Sturmian bounds for H₄³⁺ as a piece of the body-centred cubic lattice

Nuclei 1–4, each of charge 1, are fixed at (0,0,1), (1,1,0), (1,1,2) and (2,2,1), in units of 2/√3. An electron in ℝ³, at distances r₁, …, r₄ from them, has H = −½Δ − 1/r₁ − 1/r₂ − 1/r₃ − 1/r₄ in atomic units. We enclose its ground energy E.

Bounds are rounded outwards (lower ones down, upper ones up), and the ratios Mv/v up for E's lower bound and down for its upper one. Gaps and percentages of −E come from the printed bounds.

The point group D₂h makes the sites within {1,4} and {2,3} equivalent. The table gives the distances Rᵢⱼ, the potential of the other charges Zⱼ, and ⟨H⟩ (rounded up) in each nucleus's own 1s orbital. Distances, overlaps and matrices are shown rounded, but used unrounded.
site | to 1 | to 2 | to 3 | to 4 | Σ Zⱼ/Rᵢⱼ | 1s energy
1 | 0 | 2 | 2 | 3.27 | 1.31 | −1.74
2 | 2 | 0 | 2.31 | 2 | 1.43 | −1.86
Site 2 gives E ≤ −1.86, and merging all 4 units of charge gives E ≥ −8.

In the inner product of −½Δ + k²/2, k/rᵢ = Σₙ Pᵢₙ/n, where Pᵢₙ projects on the n² Sturmians of shell n about site i (hydrogen orbitals, all with exponent k). So H ≥ −k²/2 exactly when K = Σ ZᵢPᵢₙ/n is at most k (Birman–Schwinger). Past shell N, replacing 1/n by 1/(N+1) raises K and gives a lower bound on E, while replacing it by 0 gives an upper bound. As Σₙ Pᵢₙ = 1, either leaves a finite matrix.

For N = 1, K ≤ 2 + ½Σ ZᵢPᵢ₁, and that sum's nonzero eigenvalues are those of Mᵢⱼ = S(Rᵢⱼ)Zⱼ, with the overlap S(R) = (1+kR)e^(−kR). For a positive v, the top one lies between the least and greatest (Mv)ᵢ/vᵢ (Collatz–Wielandt). At k = 2.6, S(2) = 0.034, S(2.31) = 0.017 and S(3.27) = 0.0019. Here are M, with its columns summed over equivalent sites, and a v:
M | 1,4 | 2,3 | v | Mv/v
1 | 1.002 | 0.068 | 1 | 1.071
2 | 0.068 | 1.017 | 1 | 1.086
So K ≤ 2 + 1.086/2 ≤ 2.6, and E ≥ −3.38.
For the upper bound, K ≥ Σ ZᵢPᵢ₁. At k = 1.48, S(2) = 0.205, S(2.31) = 0.145 and S(3.27) = 0.046. Here are M, with its columns summed over equivalent sites, and a v:
M | 1,4 | 2,3 | v | Mv/v
1 | 1.046 | 0.410 | 5 | 1.538
2 | 0.410 | 1.145 | 6 | 1.486
So K reaches 1.486 ≥ 1.48, and E ≤ −1.0952.

For N = 2, K ≤ 4/3 + Σ Zᵢ(2Pᵢ₁/3 + Pᵢ₂/6). The ground state is positive, hence symmetric, which leaves 6 functions: the 1s, the 2s and the 2p that points away from the centroid, each summed over equivalent sites and divided by the root of their number. With w = kR, overlaps along a bond are e^(−w) times −2w²/3 (1s, 2s), 1+w−2w²/3+w³/3 (2s, 2s), 2w(1+w)/3 (1s, facing 2p), w(1+w−w²)/3 (2s, facing 2p), 1+w−w³/3 (parallel 2pσ) and 1+w+w²/3 (2pπ). At k = 2.2, let G be the Gram matrix, and d be 2.2 − 4/3 divided by 2Zᵢ/3 or Zᵢ/6. Then G ≤ diag(d) proves K ≤ k.
G | 1s on 1,4 | 2s on 1,4 | 2p on 1,4 | 1s on 2,3 | 2s on 2,3 | 2p on 2,3 | d
1s on 1,4 | 1.006 | −0.026 | −0.030 | 0.133 | −0.317 | −0.225 | 1.3
2s on 1,4 | −0.026 | 1.074 | 0.079 | −0.317 | 0.513 | 0.290 | 5.2
2p on 1,4 | −0.030 | 0.079 | 1.087 | −0.318 | 0.410 | 0.403 | 5.2
1s on 2,3 | 0.133 | −0.317 | −0.318 | 1.038 | −0.107 | −0.128 | 1.3
2s on 2,3 | −0.317 | 0.513 | 0.410 | −0.107 | 1.203 | 0.208 | 5.2
2p on 2,3 | −0.225 | 0.290 | 0.403 | −0.128 | 0.208 | 1.234 | 5.2
diag(d) − G has the positive pivots 0.294, 4.12, 4.11, 0.148, 2.80 and 2.66, so E ≥ −2.42.

More shells, with k tuned, give these bounds in interval arithmetic. Only functions invariant under D₂h are needed, as the ground state is positive.
N | functions | tail 4/(N+1) | lower | upper | gap/(−E) | time
1 | 2 | 2 | −3.24 | −1.11 | 98% | 10 ms
2 | 6 | 4/3 | −2.37 | −1.65 | 33% | 8 ms
3 | 14 | 1 | −2.23 | −2.02 | 9.7% | 7 ms
4 | 26 | 4/5 | −2.195 | −2.133 | 2.9% | 8 ms
6 | 68 | 4/7 | −2.180 | −2.159 | 0.97% | 10 ms
8 | 140 | 4/9 | −2.1751 | −2.1655 | 0.44% | 30 ms
12 | 406 | 4/13 | −2.1729 | −2.1697 | 0.15% | 0.1 s
16 | 888 | 4/17 | −2.1723 | −2.1707 | 0.074% | 1.1 s
20 | 1650 | 4/21 | −2.17197 | −2.17114 | 0.038% | 4.0 s
From N = 12 to 20 the gap falls like N^−2.6. The upper bound passes site 2's −1.86 by N = 3. An uncertified Ritz calculation in 208 Gaussians gives −2.17163.

A cut only misprices the weight beyond it. Here, uncertified, are the N = 20 trial state's weights ⟨Pᵢₙ⟩ in percent, the Gaussians' ⟨1/rᵢ⟩ = −∂E/∂Zᵢ, and the same derivative of the N = 2 lower bound.
site | n=1 | 2 | 3 | 4 | 5 | n>5 | ⟨1/rᵢ⟩ | at N=2
1 | 17.2 | 28.0 | 32.1 | 15.0 | 3.2 | 4.5 | 0.629 | 0.842
2 | 29.9 | 33.5 | 25.1 | 7.0 | 1.4 | 3.1 | 0.772 | 0.951
So ⟨−½Δ⟩ ≈ −2.172 + 2×0.629 + 2×0.772 ≈ 0.63. Cutting only some sites from 16 shells to 2 drops the lower bound from −2.173 to −2.263 for {1,4} (4.1% of −E) and −2.224 for {2,3} (2.3%).

Changing the charge of {2,3}, at N = 16:
charge | E
0.25 | [−1.1583, −1.1569]
0.5 | [−1.4667, −1.4654]
0.75 | [−1.8035, −1.8022]
1 | [−2.1723, −2.1707]
1.25 | [−2.5775, −2.5750]
1.5 | [−3.0243, −3.0198]
E is concave in it, with slope −2⟨1/r₂⟩. So the chords from 1 to 0.75 and 1.25 prove 0.73 ≤ ⟨1/r₂⟩ ≤ 0.814.